Three different atoms in a one-dimensional trap

Atoms A, B and C of masses 3, 6 and 1 move on a continuous line, each in a harmonic trap with ħ = ω = 1. Pairs repel by gδ(x − x′), with g(AB) = 2, g(AC) = 1 and g(BC) = 0.5. E is the lowest level of odd parity of the internal motion, without the centre of mass's ½.

Bounds are rounded outwards (lower ones down, upper ones up). Gaps come from the printed numbers.

In mass-scaled coordinates this is a plane oscillator, where a pair of reduced mass μ makes a δ line of strength γ = g√μ: 2√2 = 2.8284 for AB, 1√(3/4) = 0.86603 for AC and 0.5√(6/7) = 0.46291 for BC. Each ordering fills a wedge of angle φ, with cos²φ = 2 × (3/4)/3² = 1/6 (65.91°) for BAC, cos²φ = 2 × (6/7)/6² = 1/21 (77.40°) for ABC and cos²φ = (3/4) × (6/7)/1² = 9/14 (36.70°) for ACB. Free levels are 2, 2, 4, 4, 4, 4, 6, 6, …, and hard cores on all three pairs give 1 + 180°/77.40° in ABC, so 2 ≤ E ≤ 3.326.

In the free states with (1, 0) and (0, 1) quanta along and across AB, √π V = 2.8284 × [[1, 0], [0, 0]] + 0.86603 × [[1/6, 0.3727], [0.3727, 5/6]] + 0.46291 × [[1/21, −0.2130], [−0.2130, 20/21]] ≈ [[2.995, 0.224], [0.224, 1.163]], with eigenvalues 1.136 and 3.022, so first order estimates 2 + 1.136/√π = 2.641.

Weinstein weakens each line by letting it act on only n Hermite modes. With G their free resolvent, each negative eigenvalue of 1/γ + G(ε) is a level lifted above ε. Take ε = 2.47 and the mode x exp(−x²/2), which leaves 0.97 for the motion across. On one line G = Γ(−0.235)/2Γ(0.265) = −0.7526. Between lines whose directions differ by θ, √π G = Σⱼ C(2j, j) 4⁻ʲ cos²ʲ⁻¹θ (cos²θ − 2j sin²θ)/(2j + 2 − ε):
AB and AC, θ = 65.91°: √(1/6) × [−1/0.47 − (3/4)/1.53 − (19/96)/3.53 − (145/3456)/5.53 − 0.00823/7.53 + …], so the whole series gives G = −0.6179
AB and BC, θ = 77.40°: √(1/21) × [−1/0.47 − (13/14)/1.53 − (79/1176)/3.53 − (85/21168)/5.53 − 0.000224/7.53 + …], so G = −0.3391
AC and BC, θ = 180° − 36.70°: −√(9/14) × [−1/0.47 − (1/28)/1.53 − (297/1568)/3.53 − (1215/6272)/5.53 − 0.161/7.53 + …], so G = 1.0378.
On AB, AC and BC, 1/γ + G = [[0.3536 − 0.7526, −0.6179, −0.3391], [−0.6179, 1.1547 − 0.7526, 1.0378], [−0.3391, 1.0378, 2.1602 − 0.7526]], with eigenvalues −0.763, −0.033 and 2.21. Of two free levels under 2.47, none can stay, so E ≥ 2.47. At 2.52, [[−0.276, −0.575, −0.316], [−0.575, 0.525, 0.946], [−0.316, 0.946, 1.531]] lifts one of two, too few.

Rayleigh–Ritz with polynomials in each wedge's polar coordinates gives upper bounds. Gaps are relative to the shift from 2, about 0.481.
n | trial functions | lower | upper | gap | time
1 | 6 | 2.478 | 2.534 | 12% | 0.13 s
2 | 18 | 2.4804 | 2.4818 | 0.29% | 0.15 s
4 | 60 | 2.480683 | 2.480727 | 0.0091% | 0.19 s
8 | 126 | 2.4807155 | 2.4807224 | 0.0014% | 0.29 s
16 | 270 | 2.4807209 | 2.4807222 | 0.00027% | 0.59 s
32 | 432 | 2.48072194 | 2.48072216 | 4.6×10⁻⁵% | 1.4 s
So 2.48072194 ≤ E ≤ 2.48072216. Eight modes give 2.052 without AB (whose trial ⟨V⟩ is 0.026), 2.201 without AC (whose trial ⟨V⟩ is 0.127) and 2.247 without BC (whose trial ⟨V⟩ is 0.193).

The same methods enclose the other low levels of this symmetry.
level | free | bounds (lower at n = 8) | all cores hard
second | 2 | [2.845415, 2.845436] | 1 + 180°/65.91° ≈ 3.731 in BAC
third | 4 | [4.131973, 4.131975] | 3 + 180°/77.40° ≈ 5.326 in ABC
fourth | 4 | [4.436245, 4.436265] | 1 + 360°/77.40° ≈ 5.651 in ABC
fifth | 4 | [4.764608, 4.764674] | 3 + 180°/65.91° ≈ 5.731 in BAC
sixth | 4 | [4.874246, 4.874249] | 1 + 180°/36.70° ≈ 5.905 in ACB

Scaling all couplings:
g(AB), g(AC), g(BC) | lower at n = 16 | upper
0.2, 0.1, 0.05 | 2.0622367 | 2.0622368
1, 0.5, 0.25 | 2.2771877 | 2.2771881
4, 2, 1 | 2.7375776 | 2.7375812
20, 10, 5 | 3.1659572 | 3.1659660